The monomer–dimer gas on the hexagonal close-packed lattice with two types of bond

The infinite hexagonal close-packed lattice has sites A and B in each cell (r₁,r₂,r₃). With a bare letter meaning cell 0, the bonds of type 1 are the translates of A–A(1,0,0), A–A(0,1,0), A–A(1,−1,0), A–B, A–B(1,0,0), A–B(0,1,0), B–B(1,0,0), B–B(0,1,0) and B–B(1,−1,0); those of type 2 are the translates of A–B(0,0,−1), A–B(1,0,−1) and A–B(0,1,−1). Dimers cover bonds, no two sharing a site, with activity 2z on type 1 and z on type 2, where z = 1/2. Bound the pressure p = lim (ln Z)/N per site.

Bounds are rounded outwards (lower ones down, upper ones up), and the gaps between them come from the printed numbers.

By Heilmann–Lieb the matching polynomial's roots are real, with squares x ≤ 4×20 = 80, as a path continues along bonds of total weight at most 20. So p is the mean of g(x) = ½ ln(1 + (1/2)x), whose derivatives alternate in sign. By Godsil, ⟨xᵏ⟩ counts closed walks of length 2k on the tree of self-avoiding paths, each outward step weighted by its activity over z.

From any site, the paths of 1, 2, … steps weigh 21, 402, 7422, 134760, and the closed walks of 2, 4, … steps 21, 21² + 9×2×19 + 3×20 = 843, 21³ + 2×21×402 + 9×2×19² + 3×20² + 7422 = 41265, then 2226927 and 127361361.
With 16 rings of 3 bonds per cell, of total weight 92, the mean first departs from that on the tree of all non-reversing paths at k = 3: 41541 − 6×92/2 = 41265.

For k = 0, 1, …, the moments mₖ = ⟨xᵏ⟩ begin 1, 21, 843, 41265, 2226927, 127361361, 7569600309, 462362163501. The means of (80 − x)xᵏ begin 59, 837, 26175, 1074273, 50792799, 2619308571.

A Gauss, Radau or Lobatto rule replaces the spectrum by a few weighted nodes with the same moments up to order K, fixing none, one or both ends of x's range as nodes. The others are the roots of a polynomial that is orthogonal under the weight which vanishes at those ends. The rule integrates a Hermite interpolant of g, whose remainder has one sign, so rules with a node at 0 give lower bounds and the others upper bounds.
K = 1: Lobatto gives (59/80) g(0) + (21/80) g(80), so p ≥ 0.487.
   Gauss gives g(21), so p ≤ 1.222.
K = 2: Radau gives (134/281) g(0) + (147/281) g(281/7), so p ≥ 0.797.
   Radau gives 0.8965 g(837/59) + (402/3883) g(80) ≈ 0.9373 + 0.1922, so p ≤ 1.130.
K = 3: Lobatto gives 0.4029 g(0) + 0.5493 g(8725/279) + 0.04779 g(80) ≈ 0 + 0.7722 + 0.0887, so p ≥ 0.860.
   Gauss, from the roots of 67x² − 3927x + 25986, gives 0.6914 g(7.604) + 0.30864 g(51.008) ≈ 0.5424 + 0.5058, so p ≤ 1.049.
K = 4: Radau, from the roots of 4331x² − 332752x + 4847201, gives 0.3116 g(0) + 0.4884 g(19.53) + 0.2000 g(57.30) ≈ 0 + 0.580 + 0.339, so p ≥ 0.919.
   Radau, from the roots of 70313x² − 3456136x + 17836323, gives 0.61877 g(5.859) + 0.35755 g(43.29) + 0.023681 g(80) ≈ 0.4234 + 0.5578 + 0.0440, so p ≤ 1.026.
K = 5: Lobatto, from the roots of x² − 67.253x + 819.67, gives 0.2782 g(0) + 0.46347 g(15.989) + 0.2462 g(51.26) + 0.01212 g(80) ≈ 0 + 0.5090 + 0.4040 + 0.0225, so p ≥ 0.935.
   Gauss, from the roots of 755221x³ − 71698429x² + 1646727448x − 5303695326, gives 0.50851 g(3.8353) + 0.3526 g(29.94) + 0.13886 g(61.166) ≈ 0.2723 + 0.4885 + 0.2397, so p ≤ 1.001.

Gaps are relative to the last row's midpoint, p ≈ 0.971.
K | p ≥ | p ≤ | gap/p
6 | 0.952 | 0.993 | 4.2%
7 | 0.958 | 0.984 | 2.7%
These rules and 7 exact moments took 1 s. The Mayer series begins 21/4 − 843/16 + 13755/16 − 2226927/128 ≈ −16586, with growing terms. Over a range of z, K = 7 gives:
z | p ≥ | p ≤
1/8 | 0.5192 | 0.5210
1/4 | 0.7252 | 0.7334
1/2 | 0.958 | 0.984
1 | 1.209 | 1.267
2 | 1.470 | 1.575
5 | 1.823 | 2.008

The covered share of the sites is ρ = ⟨zx/(1 + zx)⟩. Its derivatives in x alternate too, and the rules without the top node are Padé approximants. These are the first few.
ρ ≤ 21z/(1 + 21z) ≤ 0.9131
ρ ≥ 147z/(7 + 281z) ≥ 0.4983
ρ ≤ (1407z + 25986z²)/(67 + 3927z + 25986z²) ≤ 0.8444
ρ ≥ (90951z + 3336759z²)/(4331 + 332752z + 4847201z²) ≥ 0.6362
K = 7 gives 0.702 ≤ ρ ≤ 0.773. The Bethe approximation, which ignores rings, gives p ≈ 0.9741, and that is not excluded by the bounds.